A bulk exciton with Rashba coupling in both bands

In effective atomic units, H = ½p² + 0.75(σ_xp_y − σ_yp_x) + 0.2(τ_xp_y − τ_yp_x) − 1/r describes the relative motion at zero total momentum, with Pauli matrices σ and τ for the two carriers and no exchange. Enclose E, the lowest level with J_z = L_z + (σ_z + τ_z)/2 = 1 and even parity in z, in the 3D continuum.

Bounds are rounded outwards (lower ones down, upper ones up), and each ε up to which W ≥ 0 is proved is rounded down. Gaps and percentages come from the printed numbers.

Without the attraction, H₀ has the lowest band ½p² − √((0.95p_y)² + (0.95p_x)²). Its minimum is at |p| = 0.95, where the energy is E₀ = −0.95²/2 = −0.45125.

Absorbing the coupling into a matrix gauge field costs at most (0.9025 + 0.9025)/2, so the diamagnetic inequality gives E ≥ −0.5 − 0.9025 = −1.4025. Giving 0.255p² to the attraction puts its lowest level in this sector, n = 1, at −0.5/0.51. Then the band of H₀ − 0.255p² starts at −0.95²/0.98 = −361/392. Together, E ≥ −1.9014. From above, the trial function e^(−λr) with nℓ, m, spin = 1s, 0, ↑↑ has ⟨H⟩ = 0.5λ² − λ, and λ = 1 gives E ≤ −0.5.

To prove E ≥ ε, show that H − ε has no negative eigenvalue. For a share t of the kinetic energy, write H − ε = [t(p² + λ²)/2 − 1/r] + W. The bracket is diagonal in the Sturmians, which are Coulomb functions with the common exponent λ and ⟨1/r⟩ = 1. Its entries are tλn − 1, with n = radial nodes + ℓ + 1, so only the first few are negative. If W ≥ 0, then W ≥ WP(PWP)⁻¹PW for any projector P (Aronszajn), and with P on a few Sturmians that leaves a finite matrix. For one function φ, with w = ⟨s, Wφ⟩ on each Sturmian s, the determinant changes sign, so that one negative eigenvalue is lifted, if ⟨φ, Wφ⟩ + Σw²/(tλn − 1) < 0. Sturmians left out of a table have w = 0.

Take t = 0.45, λ = 1.5 and ε = −1.33. Then the band of H₀ − 0.225p² starts at −0.95²/1.1 = −361/440. That is at least ε + tλ²/2 = −0.82375, so W ≥ 0. For the single Sturmian φ with nℓ, m, spin = 1s, 0, ↑↑,
  Wφ = [0.825/r + 0.205 + 0.75(σ_xp_y − σ_yp_x) + 0.2(τ_xp_y − τ_yp_x)]φ.
The table has each operator's element between s and φ at λ = 1. By scaling, w is their sum with the weights 0.205/1.5 ≈ 0.13667, 0.75 and 0.2, plus 0.825 for s = φ.
s (nℓ, m, spin) | overlap | σ_xp_y − σ_yp_x | τ_xp_y − τ_yp_x | w | tλn − 1 | w²/(tλn − 1)
1s, 0, ↑↑ | 1 | 0 | 0 | 0.9617 | −0.325 | −2.846
2s, 0, ↑↑ | −√2/2 | 0 | 0 | −0.09664 | 0.35 | 0.02668
2p, 1, ↑↓ | 0 | 0 | −1 | −0.2000 | 0.35 | 0.1143
2p, 1, ↓↑ | 0 | −1 | 0 | −0.7500 | 0.35 | 1.607
The last column and ⟨φ, Wφ⟩ = 0.9617 add up to −0.14 < 0. That lifts the bracket's only negative entry, so E ≥ −1.33.

A mixture φ = Σ c·s does better, at t = 0.36, λ = 1.5 and ε = −1.123. Then the band of H₀ − 0.18p² starts at −0.95²/1.28 = −361/512. That covers ε + tλ²/2 = −0.718. With ⟨X⟩ for ⟨s, Xφ⟩ at λ = 1.5,
  w = ⟨s, Wφ⟩ = 0.96·n·c − 0.002⟨1⟩ + 0.75⟨σ_xp_y − σ_yp_x⟩ + 0.2⟨τ_xp_y − τ_yp_x⟩.
s (nℓ, m, spin) | c | ⟨1⟩ | ⟨σ_xp_y − σ_yp_x⟩ | ⟨τ_xp_y − τ_yp_x⟩ | w | tλn − 1 | w²/(tλn − 1)
1s, 0, ↑↑ | 20 | 13.333 | −7.0000 | −2.0000 | 13.523 | −0.46 | −397.55
2s, 0, ↑↑ | 0 | −9.4281 | 0 | 0 | 0.018856 | 0.08 | 0.00444
2p, 1, ↑↓ | 2 | 2.6667 | 0 | −20.000 | −0.16533 | 0.08 | 0.342
2p, 1, ↓↑ | 7 | 9.3333 | −20.000 | 0 | −1.5787 | 0.08 | 31.154
3s, 0, ↑↑ | 0 | 0 | 4.0415 | 1.1547 | 3.2621 | 0.62 | 17.163
3p, 1, ↑↓ | 0 | −1.3333 | 0 | 0 | 0.0026666 | 0.62 | 1.15e-5
3p, 1, ↓↑ | 0 | −4.6667 | 0 | 0 | 0.0093334 | 0.62 | 1.41e-4
3d, 2, ↓↓ | 0 | 0 | −4.0000 | −14.000 | −5.8000 | 0.62 | 54.258
3d, 0, ↑↑ | 0 | 0 | −5.7155 | −1.6330 | −4.6132 | 0.62 | 34.325
Here Σ cw = 259.1 and the last column sums to −260.3. Their total is negative, so E ≥ −1.123.

Now P takes all Sturmians with n ≤ N. The upper bound is Rayleigh–Ritz's in the same shells, with its own λ, and both are checked in interval arithmetic.
N | functions | λ | t | lower | upper | gap/binding | seconds, given λ
1 | 1 | 1.6 | 0.42 | −1.32 | −0.50 | 1.4 | 0.008
2 | 4 | 1.5 | 0.36 | −1.113 | −0.91 | 0.34 | 0.007
3 | 9 | 1.5 | 0.336 | −1.060 | −1.017 | 0.073 | 0.009
5 | 25 | 1.5 | 0.329 | −1.04275 | −1.0410 | 0.0030 | 0.01
7 | 49 | 1.5 | 0.328 | −1.042121 | −1.042061 | 1.0e-4 | 0.02
10 | 100 | 1.5 | 0.328 | −1.04210012 | −1.04209979 | 5.6e-7 | 0.03
The binding energy obeys 0.59084979 ≤ E₀ − E ≤ 0.59085012, and relative gaps use its lower end. The earlier lower bounds fall short of the best upper one by 61% (diamagnetic inequality), 145% (shared kinetic energy), 49% (one-function projection) and 14% (mixture).

Perturbation theory from −1/2 adds −0.6025 (ℓ = 1) at second order. Its total, −1.1025, is below the best lower bound by 10% of the binding energy.

Keeping only the lowest angular momenta, at N = 7 and the same λ, with t searched afresh:
max ℓ | its weight in ψ at N = 10 (uncertified) | lower | upper
0 | 0.5195 | −1.33 | −0.49
1 | 0.3613 | −1.111 | −0.93
2 | 0.1027 | −1.057 | −1.026
3 | 0.0131 | −1.0448 | −1.0385
4 | 0.0029 | −1.04251 | −1.04155

At N = 7 and λ = 1.5, a small t leaves more Sturmians with tλn < 1, and a large t makes W ≥ 0 fail sooner:
t | 1/(tλ) | W ≥ 0 is proved up to ε = | lower
0.03 | 22.2 | −0.4990 | none found
0.08 | 8.33 | −0.5805 | none found
0.2 | 3.33 | −0.7891 | −1.04223
0.328 | 2.03 | −1.0406 | −1.042121
0.65 | 1.03 | −2.0206 | −2.021

The best Ritz function's moments (uncertified), with the first trial's in brackets, are ⟨1/r⟩ ≈ 1.05 (1.00), ⟨r⟩ ≈ 1.41 (1.50), ⟨σ_xp_y − σ_yp_x⟩ ≈ −1.14 (0), ⟨τ_xp_y − τ_yp_x⟩ ≈ −0.904 (0), ⟨σ_z⟩ ≈ 0.300 (1.00) and ⟨σ·τ⟩ ≈ 0.904 (1.00).

Other levels, bounded the same way:
sector | level | lower | upper | level − E ≥ | ≤
J_z = 0, even mirror parity, even in z | 1 | −1.16170 | −1.16166 | −0.11961 | −0.11955
J_z = 0, odd mirror parity, even in z | 1 | −0.75389 | −0.75388 | 0.28820 | 0.28823
J_z = 2, even in z | 1 | −0.74411 | −0.74408 | 0.29798 | 0.29803

Varying a factor on the coupling:
factor | E₀ | binding at least | at most
0.3 | −0.04061 | 0.51237 | 0.51238
0.7 | −0.2211 | 0.55255 | 0.55256
1 | −0.45125 | 0.59084 | 0.59086
1.4 | −0.8845 | 0.64674 | 0.64676